Lehmann's bounds on three ³A₁ levels of HeH₅⁵⁺ (centred pentagon, R = 2 bohr)

Two electrons move in the continuum around fixed nuclei: He, H(2), H(3), H(4) and H(5) go round a regular pentagon, at a distance R from H(1) at its centre, where R = 2. In atomic units Ĥ = h₁ + h₂ + 1/r₁₂, with h = −∇²/2 − 1/r_H(1) − 2/r_He − 1/r_H(2) − 1/r_H(3) − 1/r_H(4) − 1/r_H(5). Energies omit the nuclear repulsion, 4·1/2 + 2/2 + 3·1/2.3511 + 2·2/2.3511 + 3·1/3.8042 + 2·2/3.8042 ≈ 7.817. The point group is C2v, with H(1) at (0, 0, −0.29), He at (0, 0, 1.71), H(2) at (0, 1.90, 0.33) and H(3) at (0, 1.18, −1.90) and the others placed by symmetry. In the sector ³A₁ (totally symmetric), the levels are E₀ ≤ E₁ ≤ …, with each multiplet counted once. Enclose the lowest few together.

Energy bounds are rounded outwards (lower ones and ρ down, upper ones up), and certified gaps are rounded up. Heights above E₀ and their percentages come from the printed bounds.

The states of h below −1.23 are counted by the eigenvalues above 1 of its Birman–Schwinger kernel. Expanding that in 1710 Sturmians, with a bound on the rest, shows that eigenvalue number 24 is at most 0.98, so there are only 23: 10×a₁ + 6×b₂ + 5×b₁ + 2×a₂. Gaussian orbitals |i⟩ approximate those, and b₁ + 4×a₁ + a₂ + 2×b₂ more allow for correlation. Bounds on their residuals prove h ≥ Σ eᵢ|i⟩⟨i| − 1.23(1 − P), where P projects on all 31. These are the main ones used below, with their radius about the centre of charge, their mean inverse distance from each kind of centre (which shows where they sit) and their e:

orbital | √⟨r²⟩ | ⟨1/r_H(1)⟩ | ⟨1/r_He⟩ | ⟨1/r_H(2)⟩ | ⟨1/r_H(3)⟩ | e
1a₁ | 1.72 | 0.62 | 1.79 | 0.46 | 0.29 | −3.956
2a₁ | 1.53 | 1.09 | 0.71 | 0.49 | 0.52 | −3.299
3a₁ | 2.19 | 0.59 | 0.48 | 0.46 | 0.69 | −2.551
4a₁ | 2.3 | 0.74 | 0.42 | 0.67 | 0.40 | −2.355
5a₁ | 3.0 | 0.39 | 0.56 | 0.36 | 0.28 | −1.807
6a₁ | 2.7 | 0.56 | 0.51 | 0.37 | 0.38 | −1.756

Without repulsion a configuration has its bare energy, the sum of its e. A state with an electron outside P is only known to lie above −3.956 − 1.23 = −5.186, a ceiling on every bound from these orbitals. Bazley's projection restores part of the repulsion: by Cauchy–Schwarz, 1/r₁₂ is at least the operator that is (Q r₁₂ Q)⁻¹ on a set Q of configurations and 0 elsewhere, so that replacement lowers every level.

Alone in Q, a configuration is lifted by 1/⟨r₁₂⟩, which is less than its true ⟨1/r₁₂⟩, while the others stay at their bare energies. The lowest few are:

sector | configuration | bare | ⟨r₁₂⟩ | bare + 1/⟨r₁₂⟩ | ⟨1/r₁₂⟩
³A₁ | 1a₁ 2a₁ | −3.956 − 3.299 = −7.255 | 2.438 | −6.84 | 0.465
³A₁ | 1a₁ 3a₁ | −3.956 − 2.551 = −6.507 | 3.031 | −6.18 | 0.396
³A₁ | 1a₁ 4a₁ | −3.956 − 2.355 = −6.311 | 2.662 | −5.94 | 0.428
³A₁ | 2a₁ 3a₁ | −3.299 − 2.551 = −5.850 | 2.691 | −5.48 | 0.436
³A₁ | 1a₁ 5a₁ | −3.956 − 1.807 = −5.763 | 2.634 | −5.38 | 0.447
³A₁ | 1a₁ 6a₁ | −3.956 − 1.756 = −5.712 | 2.865 | −5.36 | 0.448
³A₁ | 2a₁ 4a₁ | −3.299 − 2.355 = −5.654 | 2.578 | −5.27 | 0.444

That projection supplies a ρ ≤ Eₙ. Take the lowest n Ritz functions ψ of K correlated Gaussians, with upper bounds λ and residuals r = (Ĥ − λ)ψ. If their matrix of (Ĥ − x)(Ĥ − ρ) has k negative eigenvalues, then at least k levels lie between x and ρ, so Eₙ₋ₖ > x. That is Lehmann's bound. Even with half its kinetic energy, h is certified to stay above −7.5. So with T the electrons' kinetic energy and any s > 0, Ĥ + c ≥ (T + s)/2 for c = 15 + s/2. Dividing the product by Ĥ + c gives a weighted bound, in which (ρ + c)μ takes the place of ‖r‖² when x is near λ, for a certified μ ≥ 2⟨r|(T + s)⁻¹|r⟩. For comparison, "one by one" estimates the gap from applying that to single functions from the top down, each taking as its ρ the better of the result for the level above and Bazley's bound on it.

³A₁ has 14·13/2 (a₁⊗a₁) + 8·7/2 (b₂⊗b₂) + 6·5/2 (b₁⊗b₁) + 3·2/2 (a₂⊗a₂) = 137 configurations. With Q made from the lowest orbitals:

orbitals | size of Q | E₀ ≥ | E₁ ≥ | E₂ ≥ | E₃ ≥
2 | 1 | −6.845 | −6.507 | −6.311 | −5.850
4 | 3 | −6.835 | −6.311 | −6.157 | −5.763
6 | 6 | −6.831 | −6.157 | −5.928 | −5.763
9 | 12 | −6.828 | −6.155 | −5.926 | −5.712
13 | 25 | −6.824 | −6.141 | −5.922 | −5.452
23 | 71 | −6.822 | −6.137 | −5.913 | −5.446
27 | 99 | −6.819 | −6.133 | −5.911 | −5.443
31 | 137 | −6.817 | −6.130 | −5.908 | −5.441

Take n = 3, ρ = −5.441, s = 5 and c = 17.5. In brackets is each Ritz value's gap to its weighted lower bound, with both rounded outwards:

K | λ₀ | λ₁ | λ₂ | seconds
6 | −6.695 (3.912) | −5.970 (3.055) | −5.711 (2.367) | 0.4
12 | −6.766 (2.011) | −6.059 (1.152) | −5.812 (1.359) | 0.6
24 | −6.796 (0.169) | −6.097 (0.561) | −5.868 (0.744) | 1.5
48 | −6.805 (0.052) | −6.114 (0.157) | −5.886 (0.240) | 4.4
96 | −6.8079 (0.0110) | −6.119 (0.034) | −5.891 (0.061) | 16
192 | −6.8084 (0.0018) | −6.1202 (0.0056) | −5.8922 (0.0100) | 73

At K = 192, the certified gaps compare with the estimates from the matrix's diagonal alone:

level | ‖r‖²/(ρ − λ) | unweighted gap | μ(ρ + c)/(ρ − λ) | weighted gap | one by one
E₀ | 0.315/1.3674 ≈ 0.23 | 0.24 | 0.000190·12.059/1.3674 ≈ 0.0017 | 0.0018 | 0.0032
E₁ | 0.331/0.6792 ≈ 0.49 | 0.50 | 0.000312·12.059/0.6792 ≈ 0.0055 | 0.0056 | 0.017
E₂ | 0.313/0.4512 ≈ 0.69 | 0.69 | 0.000369·12.059/0.4512 ≈ 0.0099 | 0.0100 | 0.0099

level | leading configurations (uncertified) | best enclosure | height above E₀
E₀ | 1a₁ 2a₁ 97% | [−6.8102, −6.8084] | —
E₁ | 1a₁ 3a₁ 96% | [−6.1258, −6.1202] | [0.6826, 0.6900] (±0.54%)
E₂ | 1a₁ 4a₁ 98% | [−5.9022, −5.8922] | [0.9062, 0.9180] (±0.65%)